Frenkel–Kontorova chain in the potential 0.6(1 − cos x) + 0.4(1 − cos 2x)

An infinite classical chain has atoms at real positions xᵢ, measured as phases of the substrate (radians in H), and H = Σ [W(xᵢ₊₁ − xᵢ) + V(xᵢ)], with W(d) = (d − a)²/2 and V(x) = 0.6(1 − cos x) + 0.4(1 − cos 2x). Bound the least energy per site, E₀, over all configurations and mean spacings, for a = 30°, 75°, 95°, 125°, 140° and 175°.

Bounds are rounded outwards (lower ones down, upper ones up). Gaps come from the printed bounds.

Give the link from x to y the energy W(y − x) + (V(x) + V(y))/2 + u(y) − u(x). For any bounded u the last two terms telescope, so the cheapest link bounds E₀ from below. The symmetry (x, y) → (−y, −x) allows an odd u, so take u = Σ bₘ sin mx, with m = 1 to n. A linear program chooses the bₘ, and interval arithmetic on a refined grid, with a bound on the curvature between its points, proves each minimum. By periodicity only |y − x − a| ≤ π matters.

For a = 30°, the trial state, from a search of periodic ones, has every x = 0°. It gives E₀ ≤ 0.13708, while states with mean steps of 51.4° and 60° lie 502% and 589% higher (such comparisons use unrounded energies, and omit rivals with periods over 7 sites, which can lie closer or slightly lower). With u = 0 a cheapest link runs from about −10° to 10°, and changes sin x by 0.35, which a chain cannot do on average. Percentages are relative to the upper bound.

n | bₘ | lower bound | gap
0 | – | 0.0484 | 65%
1 | 0.53 | 0.13706 | 0.015%

For a = 75°, the trial state takes x = 0°, 10°, 41.6°, 141.6°, 218.4°, 318.4°, 350° and repeats 360° further on, a mean step of 51.4°. It gives E₀ ≤ 0.84055, while states with mean steps of 60° and 0° lie 0.15% and 1.9% higher. With u = 0 a cheapest link runs from about −25° to 25°, and changes sin x by 0.85.

n | bₘ | lower bound | gap
0 | – | 0.294 | 65%
1 | 0.56 | 0.665 | 21%
2 | 0.535, 0.096 | 0.7439 | 11%
3 | 0.483, 0.104, 0.091 | 0.8158 | 2.9%
5 | not listed | 0.83719 | 0.40%
8 | not listed | 0.83968 | 0.10%

For a = 95°, the trial state takes x = 0°, 54.3°, 180°, 305.7° and repeats 360° further on, a mean step of 90°. It gives E₀ ≤ 0.88666, while states with mean steps of 102.9° and 120° lie 1.5% and 4.8% higher. With u = 0 a cheapest link runs from about −32° to 32°, and changes sin x by 1.1. A step is skipped if the linear program's unrounded optimum gains under 0.1% on the step before.

n | bₘ | lower bound | gap
0 | – | 0.461 | 48%
1 | 0.37 | 0.8201 | 7.5%
2 | – | gains under 0.1% | –
3 | 0.2956, −0.0144, 0.0735 | 0.8762 | 1.2%
5 | not listed | 0.88439 | 0.26%
8 | not listed | 0.88662 | 0.0045%

For a = 125°, the trial state takes x = −38.1°, 38.1°, 180° and repeats 360° further on, a mean step of 120°. It gives E₀ ≤ 0.83819, while states with mean steps of 144° and 154.3° lie 6.7% and 12% higher. With u = 0 a cheapest link runs from about 11° to 147°, and changes sin x by 0.35.

n | bₘ | lower bound | gap
0 | – | 0.708 | 16%
1 | 0.1 | 0.727 | 13%
2 | 0.2175, −0.1166 | 0.8272 | 1.3%
3 | 0.2712, −0.1056, −0.0480 | 0.83602 | 0.26%
5 | not listed | 0.83809 | 0.012%

For a = 140°, the trial state takes x = 3.8°, 180°, 356.2°, 524.3°, 677.7°, 762.3°, 915.7° and repeats 1080° further on, a mean step of 154.3°. It gives E₀ ≤ 0.84016, while states with mean steps of 144° and 180° lie 0.22% and 0.42% higher. With u = 0 a cheapest link runs from about 9° to 158°, and changes sin x by 0.22.

n | bₘ | lower bound | gap
0 | – | 0.660 | 21%
1 | 0.08 | 0.668 | 20%
2 | 0.14, −0.18 | 0.7843 | 6.6%
3 | 0.216, −0.191, −0.052 | 0.8052 | 4.2%
5 | not listed | 0.83472 | 0.65%
8 | not listed | 0.83975 | 0.049%

For a = 175°, the trial state takes x = 0°, 180° and repeats 360° further on, a mean step of 180°. It gives E₀ ≤ 0.60381, while states with mean steps of 154.3° and 205.7° lie 45% and 58% higher. With u = 0 a cheapest link runs from about 1° to 177°.

n | bₘ | lower bound | gap
0 | – | 0.60097 | 0.47%
1 | – | gains under 0.1% | –
2 | 0, −0.04 | 0.60378 | 0.0050%

The lower bounds took 7 s.